Order of two Bloch levels at k = (1/2, 1/2, 0) in a body-centred tetragonal lattice with space group I4̄c2

A particle in the infinite continuum has H = −∇² + V, with

V = −2 C₁ − 1.5 C₂ − 0.6 C₃
C₁ = cos x cos y
C₂ = sin 2x sin y sin z + sin x sin 2y sin z
C₃ = cos 2x sin 2z − cos 2y sin 2z

The coordinates are the phases bᵢ·r of the conventional cell's reciprocal basis, so ∇² = ∂x² + ∂y² + 0.75∂z², with energies in units of ħ²b₁²/2m. Reciprocal vectors G = (h, j, l) have integer entries with h + j + l even, and |G|² = h² + j² + 0.75l².

At Bloch vector k = (1/2, 1/2, 0), sector A is even under (x, y, z) → (−x, −y, z) and (−y, −x, −z + π). Sector B is odd under (−x, −y, z) and (−y, −x, −z + π). Bound their lowest levels, E_A and E_B, and Δ = E_B − E_A.

Bounds are rounded outwards (lower ones down, upper ones up), and each term in a sum's upper bound is rounded up. Percentages, and bounds on Δ for this V, come from the printed numbers.

Term by term V ≥ −(2×1 + 1.5×2 + 0.6×2) = −6.2, and subdividing the cell proves V ≥ v = −3.13.

Sector A has symmetrized waves of kinetic energy 0.5, 1.25, 2.5, …, of which nine are needed.

function | kinetic energy t | mean square
f₁ = cos(x/2 + y/2) | 0.5 | 1/2
f₂ = cos(3x/2 − y/2) + cos(x/2 − 3y/2) | 2.5 | 1
f₃ = cos(3x/2 + y/2) sin z + cos(x/2 + 3y/2) sin z | 3.25 | 1/2
f₄ = cos(3x/2 + 3y/2) | 4.5 | 1/2
f₅ = cos(3x/2 − 3y/2) sin z | 5.25 | 1/4
f₆ = cos(3x/2 − y/2) sin 2z − cos(x/2 − 3y/2) sin 2z | 5.5 | 1/2
f₇ = cos(5x/2 − y/2) sin z + cos(x/2 − 5y/2) sin z | 7.25 | 1/2
f₈ = cos(5x/2 + 3y/2) sin z + cos(3x/2 + 5y/2) sin z | 9.25 | 1/2
f₉ = cos(5x/2 + y/2) sin 2z − cos(x/2 + 5y/2) sin 2z | 9.5 | 1/2

C₁f₁ = (1/4) f₁ + (1/4) f₂ + (1/4) f₄
C₂f₁ = −(1/4) f₃ + (1/2) f₅ + (1/4) f₇ − (1/4) f₈
C₃f₁ = (1/2) f₆ + (1/2) f₉
Vf₁ = −0.5 f₁ − 0.5 f₂ + 0.375 f₃ − 0.5 f₄ − 0.75 f₅ − 0.3 f₆ − 0.375 f₇ + 0.375 f₈ − 0.3 f₉

So f₁ has energy θ = 0.5 − 0.5 = 0, and squared couplings (after normalization) w₂ = 0.5²×2 = 0.5, w₃ = 0.375² = 0.140625, w₄ = 0.5² = 0.25, w₅ = 0.75²/2 = 0.28125, w₆ = 0.3² = 0.09, w₇ = 0.375² = 0.140625, w₈ = 0.375² = 0.140625 and w₉ = 0.3² = 0.09. Orthogonal to f₁, H ≥ t + v ≥ 1.25 − 3.13 = −1.88. By the Schur complement, any E below −1.88 with Σ w/(t + v − E) ≤ θ − E is a lower bound. At E = −1.89 the sum is 0.5/1.26 + 0.140625/2.01 + 0.25/3.26 + 0.28125/4.01 + 0.09/4.26 + 0.140625/6.01 + 0.140625/8.01 + 0.09/8.26 ≤ 0.397 + 0.070 + 0.077 + 0.071 + 0.022 + 0.024 + 0.018 + 0.011 = 0.690, and θ − E = 1.89, so E_A ≥ −1.89. Temple's inequality gives nothing from f₁, since −1.88, the bound on the sector's second level, doesn't exceed θ. V averages −0.5 in f₂, so f₁ + u f₂ has energy (−2 u + 4 u²)/(1 + 2 u²), and u = 0.22 gives E_A ≤ −0.22.

Sector B starts at t = 0.5, 1.25, 2.5, …, of which eight are needed.

function | t | mean square
g₁ = sin(x/2 + y/2) | 0.5 | 1/2
g₂ = sin(3x/2 − y/2) − sin(x/2 − 3y/2) | 2.5 | 1
g₃ = sin(3x/2 + y/2) sin z + sin(x/2 + 3y/2) sin z | 3.25 | 1/2
g₄ = sin(3x/2 + 3y/2) | 4.5 | 1/2
g₅ = sin(3x/2 − y/2) sin 2z + sin(x/2 − 3y/2) sin 2z | 5.5 | 1/2
g₆ = sin(5x/2 − y/2) sin z − sin(x/2 − 5y/2) sin z | 7.25 | 1/2
g₇ = sin(5x/2 + 3y/2) sin z + sin(3x/2 + 5y/2) sin z | 9.25 | 1/2
g₈ = sin(5x/2 + y/2) sin 2z − sin(x/2 + 5y/2) sin 2z | 9.5 | 1/2

C₁g₁ = −(1/4) g₁ + (1/4) g₂ + (1/4) g₄
C₂g₁ = (1/4) g₃ + (1/4) g₆ − (1/4) g₇
C₃g₁ = −(1/2) g₅ + (1/2) g₈
Vg₁ = 0.5 g₁ − 0.5 g₂ − 0.375 g₃ − 0.5 g₄ + 0.3 g₅ − 0.375 g₆ + 0.375 g₇ − 0.3 g₈

Here θ = 0.5 + 0.5 = 1, and w₂ = 0.5²×2 = 0.5, w₃ = 0.375² = 0.140625, w₄ = 0.5² = 0.25, w₅ = 0.3² = 0.09, w₆ = 0.375² = 0.140625, w₇ = 0.375² = 0.140625 and w₈ = 0.3² = 0.09. E must stay below 1.25 − 3.13 = −1.88. At E = −1.89 the sum is 0.5/1.26 + 0.140625/2.01 + 0.25/3.26 + 0.09/4.26 + 0.140625/6.01 + 0.140625/8.01 + 0.09/8.26 ≤ 0.397 + 0.070 + 0.077 + 0.022 + 0.024 + 0.018 + 0.011 = 0.619, and θ − E = 2.89, so E_B ≥ −1.89. Temple fails, as −1.88 ≤ θ. V averages 0.5 in g₂, so g₁ + u g₂ has energy (1 − 2 u + 6 u²)/(1 + 2 u²), and u = 0.22 gives E_B ≤ 0.78.

So far −1.67 ≤ Δ ≤ 2.67, which leaves the order open. Now let P project on a sector's n functions of least kinetic energy, listed above or not. Ritz's upper bound ignores the rest. Schur's lower bound keeps the couplings to them, but lowers V to −3.13 among them. Aronszajn's lowers W = V + 3.13 ≥ 0 to WP(PWP)⁻¹PW, and also bounds the second level, which Temple's inequality needs.

sector | n | Ritz (upper) | Schur | Aronszajn | Temple | (upper − best lower)/splitting | time
A | 1 | 0.00 | −1.89 | −1.89 | no bound | 212% | 3 ms
A | 3 | −0.23 | −0.77 | −0.63 | no bound | 45% | 3 ms
A | 7 | −0.31 | −0.52 | −0.50 | −2.05 | 21% | 3 ms
A | 16 | −0.389 | −0.446 | −0.442 | −1.046 | 5.9% | 4 ms
A | 36 | −0.4275 | −0.4306 | −0.4304 | −0.4914 | 0.33% | 7 ms
A | 81 | −0.429935 | −0.429987 | −0.429986 | −0.432013 | 0.0057% | 18 ms
A | 179 | −0.42998144 | −0.42998157 | −0.42998157 | −0.42999017 | 1.5×10⁻⁵% | 61 ms
B | 1 | 1.00 | −1.89 | −1.89 | no bound | 324% | 3 ms
B | 3 | 0.78 | −0.31 | −0.15 | no bound | 104% | 4 ms
B | 7 | 0.59 | 0.35 | 0.39 | −0.96 | 22% | 4 ms
B | 16 | 0.487 | 0.450 | 0.452 | 0.185 | 3.9% | 5 ms
B | 36 | 0.4653 | 0.4599 | 0.4602 | 0.3868 | 0.57% | 6 ms
B | 81 | 0.460955 | 0.460875 | 0.460876 | 0.458768 | 0.0089% | 17 ms
B | 179 | 0.46088423 | 0.46088396 | 0.46088396 | 0.46087130 | 3.0×10⁻⁵% | 62 ms

Hence 0.89086540 ≤ Δ ≤ 0.89086580, and A is lower. Among all the levels at this k (uncertified), E_A is band 1 and E_B is band 4.

First-order perturbation theory gives Δ = 1. Second order gives 0 − 0.5/2 − 0.140625/2.75 − 0.25/4 − 0.28125/4.75 − 0.09/5 − 0.140625/6.75 − 0.140625/8.75 − 0.09/9 ≈ −0.488 for A, which is provably too low, by about 6.5% of |Δ|. For B it gives 1 − 0.5/2 − 0.140625/2.75 − 0.25/4 − 0.09/5 − 0.140625/6.75 − 0.140625/8.75 − 0.09/9 ≈ 0.571, which is provably too high, by about 12% of |Δ|.

By Hellmann–Feynman, ⟨C⟩ is a level's slope in that term's amplitude. The means in the converged states are uncertified, and the last column is proved.

term | mean in f₁ | in state A | in g₁ | in state B | Δ without the term
C₁ | 1/4 | 0.49 | −1/4 | 0.09 | [0.0536, 0.0537]
C₂ | 0 | 0.17 | 0 | 0.28 | [0.972, 0.973]
C₃ | 0 | 0.07 | 0 | 0.10 | [0.901, 0.902]